Ground-state energy of soft matter on a line with the soft-core repulsion 1/(1 + (r/2.05)⁸)

Identical classical particles lie on a line at mean density 1, with the pair energy v(r) = 1/(1 + (r/2.05)⁸). They may coincide. Bound e₀, the infimum of the energy per particle e over all periodic configurations, with any cell and any number of particles in it.

Bounds are rounded outwards (lower ones down, upper ones up). Unless stated otherwise, gaps come from the printed bounds, and shares of the gap are rounded so that they add up.

Poisson summation gives, for any smooth and rapidly falling radial h,
e = [ĥ(0) − h(0)]/2 + ½ Σ n (v − h)(r) + ½ Σ m ĥ(k),
where n is the mean number of partners at distance r, m ≥ 0 is the Bragg intensity at |k| > 0 (1 for each reciprocal vector of a lattice), and transforms use exp(−2πik·x). The first term is Cohn and Kumar's bound if h ≤ v and ĥ ≥ 0. Numerically v̂(0) = 4.2073, and v̂ dips to −0.57 at k = 0.34, so h = v isn't allowed. The evenly spaced crystal has its first Bragg shell at 1.000, and putting that at the dip would take (1.000/0.34) = 2.9 particles per site.

The best trial crystal from a wider scan, and four of its rivals, with each pair on a site costing v(0) = 1. Both v and e use the unrounded r, and e covers all shells, with the tail bounded.
crystal | per site | first three r (n) on other sites | v(r) | e, at most
evenly spaced | 3 | 3 (6), 6 (6), 9 (6) | 0.0454, 0.000186, 7.25×10⁻⁶ | 1.1368
evenly spaced | 4 | 4 (8), 8 (8), 12 (8) | 0.00474, 1.86×10⁻⁵, 7.25×10⁻⁷ | 1.520
evenly spaced | 1 | 1 (2), 2 (2), 3 (2) | 0.997, 0.549, 0.0454 | 1.598
evenly spaced | 2 | 2 (4), 4 (4), 6 (4) | 0.549, 0.00474, 0.000186 | 1.609
evenly spaced | 5 | 5 (10), 10 (10), 15 (10) | 0.000798, 3.12×10⁻⁶, 1.22×10⁻⁷ | 2.005
Thick alternating slabs of two crystals do better: evenly spaced with 3 per site (volume 0.98 per particle, e ≤ 1.15945) and evenly spaced with 2 per site (volume 1.32 per particle, e ≤ 0.73459). The lever rule gives them 16/17 and 1/17 of the particles, so e₀ ≤ 1.1345.

A certificate of degree 3. With x = 0.12πr² and y = πk²/0.12, the transform takes x, x², x³ times e⁻ˣ to 0.5 − y, 0.75 − 3y + y², 1.875 − 11.25y + 7.5y² − y³ times 0.12^(−1/2) e⁻ʸ. So
h = (0.9999 + 0.2374x + 0.1281x² − 0.05254x³) e⁻ˣ has
ĥ = 0.12^(−1/2) (1.1161625 − 0.030625y − 0.26595y² + 0.05254y³) e⁻ʸ.
Interval arithmetic proves h ≤ v and ĥ ≥ 0. It's nearly tight at r = 0 (v = 1.000, h = 0.9999), r = 2.79 (v = 0.07830, h = 0.07824) and k = 0.36 (ĥ = 0.00027). With ĥ(0) = 3.2221 it gives e₀ ≥ 1.111.

Higher degrees, verified in the same way, with the best of five widths. Gaps are relative to the correlation energy, 0.9692, by which the upper bound undercuts the 2.1037 of uncorrelated particles. The shells (uncertified) are the first with a weight over 0.001 in the relaxed optimum, the cheapest n, m ≥ 0 that obey Poisson's formula to that degree. No configuration need have them.
degree | x/πr² | r (n) | k (m) | lower bound | gap | seconds (for that width)
3 | 0.12 | 0 (1.78), 2.789 (5.62) | 0.361 (2.02) | 1.1116 | 2.4% | 0.03
7 | 0.06 | 0 (1.79), 2.791 (5.58), 5.582 (5.58) | 0.358 (2) | 1.1144 | 2.1% | 0.07
15 | 0.06 | 0 (1.79), 2.791 (5.58), 5.583 (5.58) | 0.358 (2), 0.717 (2) | 1.1144 | 2.1% | 0.1
Degrees 27 and 41 gave no better verified bound. So 1.1144 ≤ e₀ ≤ 1.1345.

The gap, from unrounded values, shell by shell in the best trial state (within a slab, m is multiplied by its density):
crystal, per site | shell | n or m | share of gap
evenly spaced, 3 | r = 0 | 2 | under 0.1%
evenly spaced, 3 | r = 2.94 | 6 | 19.0%
evenly spaced, 3 | k = 0.34 | 2.04 | 8.1%
evenly spaced, 3 | k = 0.68 | 2.04 | 1.4%
evenly spaced, 2 | r = 0 | 1 | under 0.1%
evenly spaced, 2 | r = 2.64 | 4 | 1.8%
evenly spaced, 2 | k = 0.379 | 1.52 | under 0.1%
evenly spaced, 2 | k = 0.758 | 1.52 | under 0.1%
The density difference between the slabs, which is intensity near k = 0, supplies 39.9%. Farther shells supply 29.8%.

The last h also proves e₀ ≥ 1.6144ρ − 0.5 at every density ρ. If no two particles are closer than r₀, h ≤ v is only needed beyond it, and degree 41 gives e ≥ 1.1191 for r₀ = 0.1, e ≥ 1.1332 for r₀ = 0.2 and e ≥ 1.1566 for r₀ = 0.3. So no configuration that keeps all particles 0.3 apart can reach e₀.

The relaxed optimum ignores that particles are indivisible. Its shells, unrounded, give the count X in a random interval of length 2.8 the variance 0.025, but an integer with that mean has at least 0.16. Averaging (X − 2)(X − 3) ≥ 0 gives Yamada's condition Σ n γ(r) ≥ 5.2, where γ is the overlap of two such windows, which ends at r = 2.8. So h + λγ ≤ v adds 2.6λ to the bound. With λ ≈ 0.041 and a new h of degree 15, 1.1158 ≤ e₀ ≤ 1.1345, which closes 7.0% of the gap. The first shells move to r (n) = 0 (1.77), 2.743 (4.11), 2.87 (1.45), 5.551 (5.55).